Sturmian bounds for H₆⁵⁺ as a piece of the face-centred cubic lattice

Nuclei 1–6, each of charge 1, are fixed at (0,0,0), (0,1,1), (0,2,0), (1,1,2), (2,0,2) and (2,2,2), in units of 1.5/√2. An electron in ℝ³, at distances r₁, …, r₆ from them, has H = −½Δ − 1/r₁ − … − 1/r₆ in atomic units. We enclose its ground energy E.

Bounds are rounded outwards (lower ones down, upper ones up), and the ratios Mv/v up for E's lower bound and down for its upper one. Gaps and percentages of −E come from the printed bounds.

The point group C₂v makes the sites within {1,3,5,6} and {2,4} equivalent. The table gives the distances Rᵢⱼ, the potential of the other charges Zⱼ, and ⟨H⟩ (rounded up) in each nucleus's own 1s orbital. Distances, overlaps and matrices are shown rounded, but used unrounded.
site | to 1 | to 2 | to 3 | to 4 | to 5 | to 6 | Σ Zⱼ/Rᵢⱼ | 1s energy
1 | 0 | 1.5 | 2.12 | 2.60 | 3 | 3.67 | 2.13 | −2.51
2 | 1.5 | 0 | 1.5 | 1.5 | 2.60 | 2.60 | 2.77 | −3.00
Site 2 gives E ≤ −3.00, and merging all 6 units of charge gives E ≥ −18.

In the inner product of −½Δ + k²/2, k/rᵢ = Σₙ Pᵢₙ/n, where Pᵢₙ projects on the n² Sturmians of shell n about site i (hydrogen orbitals, all with exponent k). So H ≥ −k²/2 exactly when K = Σ ZᵢPᵢₙ/n is at most k (Birman–Schwinger). Past shell N, replacing 1/n by 1/(N+1) raises K and gives a lower bound on E, while replacing it by 0 gives an upper bound. As Σₙ Pᵢₙ = 1, either leaves a finite matrix.

For N = 1, K ≤ 3 + ½Σ ZᵢPᵢ₁, and that sum's nonzero eigenvalues are those of Mᵢⱼ = S(Rᵢⱼ)Zⱼ, with the overlap S(R) = (1+kR)e^(−kR). For a positive v, the top one lies between the least and greatest (Mv)ᵢ/vᵢ (Collatz–Wielandt). At k = 3.6, S(1.5) = 0.029, S(2.12) = 0.0042, S(2.60) = 0.00090 and the rest are under 0.0005. Here are M, with its columns summed over equivalent sites, and a v:
M | 1,3,5,6 | 2,4 | v | Mv/v
1 | 1.004 | 0.030 | 1 | 1.035
2 | 0.060 | 1.029 | 1 | 1.089
So K ≤ 3 + 1.089/2 ≤ 3.6, and E ≥ −6.48.
For the upper bound, K ≥ Σ ZᵢPᵢ₁. At k = 1.7, S(1.5) = 0.277, S(2.12) = 0.125, S(2.60) = 0.065, S(3) = 0.037 and S(3.67) = 0.014. Here are M, with its columns summed over equivalent sites, and a v:
M | 1,3,5,6 | 2,4 | v | Mv/v
1 | 1.176 | 0.343 | 5 | 1.724
2 | 0.685 | 1.277 | 8 | 1.705
So K reaches 1.705 ≥ 1.7, and E ≤ −1.445.

More shells, with k tuned, give these bounds in interval arithmetic. Only functions invariant under C₂v are needed, as the ground state is positive.
N | functions | tail 6/(N+1) | lower | upper | gap/(−E) | time
1 | 2 | 3 | −6.25 | −1.45 | 143% | 10 ms
2 | 9 | 2 | −4.02 | −2.19 | 54% | 9 ms
3 | 24 | 3/2 | −3.52 | −2.81 | 21% | 10 ms
4 | 50 | 6/5 | −3.42 | −3.17 | 7.4% | 10 ms
6 | 147 | 6/7 | −3.375 | −3.334 | 1.2% | 50 ms
8 | 324 | 2/3 | −3.368 | −3.352 | 0.48% | 0.1 s
12 | 1014 | 6/13 | −3.3635 | −3.3583 | 0.15% | 1.8 s
15 | 1920 | 3/8 | −3.3627 | −3.3599 | 0.083% | 7.2 s
From N = 8 to 15 the gap falls like N^−2.8. The upper bound passes site 2's −3.00 by N = 4. An uncertified Ritz calculation in 294 Gaussians gives −3.3616.

A cut only misprices the weight beyond it. Here, uncertified, are the N = 15 trial state's weights ⟨Pᵢₙ⟩ in percent, the Gaussians' ⟨1/rᵢ⟩ = −∂E/∂Zᵢ, and the same derivative of the N = 2 lower bound.
site | n=1 | 2 | 3 | 4 | 5 | n>5 | ⟨1/rᵢ⟩ | at N=2
1 | 5.6 | 16.6 | 30.6 | 26.8 | 12.0 | 8.4 | 0.554 | 0.932
2 | 34.7 | 33.8 | 19.7 | 8.8 | 1.6 | 1.4 | 0.980 | 1.37
So ⟨−½Δ⟩ ≈ −3.362 + 4×0.554 + 2×0.980 ≈ 0.81. Cutting only some sites from 8 shells to 2 drops the lower bound from −3.368 to −3.858 for {1,3,5,6} (15% of −E) and −3.420 for {2,4} (1.5%).

Changing the charge of {1,3,5,6}, at N = 8:
charge | E
0.25 | [−1.7614, −1.7547]
0.5 | [−2.2844, −2.2752]
0.75 | [−2.820, −2.807]
1 | [−3.368, −3.352]
1.25 | [−3.932, −3.909]
1.5 | [−4.520, −4.480]
E is concave in it, with slope −4⟨1/r₁⟩. So the chords from 1 to 0.5 and 1.25 prove 0.53 ≤ ⟨1/r₁⟩ ≤ 0.580.